Temple and Schur bounds for Ni₃CrCu as a 5-site fragment of the triangular lattice

Sites 1, 4, 5 are Ni²⁺ (s = 1); site 2 is Cr³⁺ (s = 3/2); site 3 is Cu²⁺ (s = 1/2). H = Σ J Sᵢ·Sⱼ over 6 bonds (model values, cm⁻¹):
J = 60 on 3–4, 3–5
J = 20 on 1–2, 2–4
J = −10 on 2–3
J = −7 on 4–5
Bound E(S), the lowest energy of total spin S, and find the ground state's spin.

Bounds are rounded outwards (lower ones down, upper ones up), and the squared elements w and the terms of Schur's sum are rounded up. Errors and differences come from the printed numbers.

With S(…) summing spins, H is H₀ = 20 S₁·S₂ − 7 S₄·S₅ + 60 S₃·S(4,5) plus V = −10 S₂·S₃ + 20 S₂·S₄. If S(1,2), S(4,5) and S(3,4,5) have spins a, b and c, H₀ has Kambe's levels ε = 10 a(a+1) − 33.5 b(b+1) + 30 c(c+1) − 66. Piece by piece,
  −10 S₂·S₃ ≥ −10×(3/2)×(1/2) = −7.5
  20 S₂·S₄ ≥ −20×1×(3/2 + 1) = −50
So V ≥ −7.5 − 50 = −57.5.

By Weyl, a sector's nth level is at least its nth ε − 57.5; ρ is this bound for n = 2. Its first Kambe state has ⟨H⟩ = η ≥ E, where each bond of V adds J × projection factors × the dot product of the groups it joins. V's squared elements w to other states follow from 6j symbols, and only nonzero ones are listed. Temple gives E ≥ η − Σw/(ρ − η) if η < ρ. The Schur complement gives E ≥ L if L < ρ and Σ w/(ε − 57.5 − L) ≤ η − L.

S = 1, 12 multiplets: (a, b, c) = (1/2, 2, 3/2) at ε = −147, (3/2, 2, 3/2) at −117, (1/2, 1, 1/2) at −103, (3/2, 1, 1/2) at −73, …
  η = −147 − 10×(5/3)×(−1/5)×(−5/4) + 20×(5/3)×(3/5)×(−5/4) = −1057/6, between −176.17 and −176.16, and ρ = −174.5.
  To (3/2, 2, 3/2) at −117: w = (−10 − 3×20)²×1/18 < 272.3
  To (1/2, 1, 1/2) at −103: w = 20²×125/162 < 308.7
  To (3/2, 1, 1/2) at −73: w = 20²×25/648 < 15.44
  To (1/2, 1, 3/2) at −13: w = 20²×125/1296 < 38.59
  To (3/2, 1, 3/2) at 17: w = 20²×5/162 < 12.35
  To (3/2, 2, 5/2) at 33: w = (−2×10 − 20)²×1/8 = 200
  Temple: E ≥ −176.17 − 847.38/1.66 ≥ −686.7, worse than Weyl's −204.5.
  Schur: L = −197.9 works, as 272.3/23.4 + 308.7/37.4 + 15.44/67.4 + 38.59/127.4 + 12.35/157.4 + 200/173.4 ≤ 11.64 + 8.26 + 0.23 + 0.31 + 0.08 + 1.16 = 21.68 ≤ 21.73.

S = 0, 5 multiplets: (a, b, c) = (3/2, 2, 3/2) at ε = −117, (1/2, 1, 1/2) at −103, (1/2, 0, 1/2) at −36, (3/2, 1, 3/2) at 17, …
  η = −117 − 10×(11/15)×(−1/5)×(−15/4) + 20×(11/15)×(3/5)×(−15/4) = −155.5, and ρ = −160.5.
  To (1/2, 1, 1/2) at −103: w = 20²×25/36 < 277.8
  To (3/2, 1, 3/2) at 17: w = 20²×121/720 < 67.23
  To (5/2, 2, 5/2) at 83: w = (−2×10 − 20)²×9/100 = 144
  Temple fails, as η ≥ ρ.
  Schur: L = −175.4 works, as 277.8/14.9 + 67.23/134.9 + 144/200.9 ≤ 18.65 + 0.5 + 0.72 = 19.87 ≤ 19.9. Weyl's −174.5 is better.

S = 2, 13 multiplets: (a, b, c) = (1/2, 2, 3/2) at ε = −147, (3/2, 2, 3/2) at −117, (3/2, 1, 1/2) at −73, (5/2, 2, 3/2) at −67, …
  η = −147 − 10×(5/3)×(−1/5)×(3/4) + 20×(5/3)×(3/5)×(3/4) = −129.5, and ρ = −174.5.
  To (3/2, 2, 3/2) at −117: w = (−10 − 3×20)²×1/10 = 490
  To (3/2, 1, 1/2) at −73: w = 20²×25/72 < 138.9
  To (1/2, 1, 3/2) at −13: w = 20²×5/144 < 13.89
  To (1/2, 2, 5/2) at 3: w = (−2×10 − 20)²×1/6 < 266.7
  To (3/2, 1, 3/2) at 17: w = 20²×1/18 < 22.23
  To (3/2, 2, 5/2) at 33: w = (−2×10 − 20)²×7/120 < 93.34
  Temple fails, as η ≥ ρ.
  Schur: L = −184.5 works, as 490/10 + 138.9/54 + 13.89/114 + 266.7/130 + 22.23/144 + 93.34/160 ≤ 49 + 2.58 + 0.13 + 2.06 + 0.16 + 0.59 = 54.52 ≤ 55.

S = 3, 9 multiplets: (a, b, c) = (3/2, 2, 3/2) at ε = −117, (5/2, 2, 3/2) at −67, (5/2, 1, 1/2) at −23, (1/2, 2, 5/2) at 3, …
  η = −117 − 10×(11/15)×(−1/5)×(9/4) + 20×(11/15)×(3/5)×(9/4) = −93.9, and ρ = −124.5.
  To (5/2, 2, 3/2) at −67: w = (−10 − 3×20)²×36/625 = 282.24
  To (5/2, 1, 1/2) at −23: w = 20²×1/4 = 100
  To (1/2, 2, 5/2) at 3: w = (−2×10 − 20)²×1/12 < 133.4
  To (3/2, 1, 3/2) at 17: w = 20²×121/2000 = 24.2
  To (3/2, 2, 5/2) at 33: w = (−2×10 − 20)²×242/1875 < 206.6
  To (5/2, 1, 3/2) at 67: w = 20²×4/125 = 12.8
  To (5/2, 2, 5/2) at 83: w = (−2×10 − 20)²×27/1250 = 34.56
  Temple fails, as η ≥ ρ.
  Schur: L = −133.1 works, as 282.24/8.6 + 100/52.6 + 133.4/78.6 + 24.2/92.6 + 206.6/108.6 + 12.8/142.6 + 34.56/158.6 ≤ 32.82 + 1.91 + 1.7 + 0.27 + 1.91 + 0.09 + 0.22 = 38.92 ≤ 39.2.

Diagonalization certifies −186.8405 ≤ E(1) ≤ −186.8404. Errors from that upper end, relative to η − E ≈ −176.16 + 186.8404 = 10.6804, with Schur and Ritz keeping the lowest Kambe states exactly:
  Weyl: ≥ −204.5 (165%)
  Temple: ≥ −686.7 (4680%)
  1 state: ≥ −197.9 (104%), ≤ −176.16 (100%)
  2 states: ≥ −190.9 (38%), ≤ −183.3 (33%)
  3 states: ≥ −188.0 (11%), ≤ −184.8 (19%)
  5 states: ≥ −187.09 (2.3%), ≤ −185.89 (8.9%)
  9 states: ≥ −186.95 (1.0%), ≤ −186.29 (5.2%)
  11 states: ≥ −186.8478 (0.069%), ≤ −186.788 (0.49%)
Second-order perturbation theory, −176.16 − 272.3/30 − 308.7/44 − 15.44/74 − 38.59/134 − 12.35/164 − 200/180 ≈ −193.9, is too low by 66% of η − E.

For other spins Weyl gives E(4) ≥ −124.5 from (5/2, 2, 3/2), E(5) ≥ 25.5 from (5/2, 2, 5/2). So S = 1 is lowest, by between −184.5 + 186.8404 = 2.3404 and −155.5 + 186.8405 = 31.3405 cm⁻¹.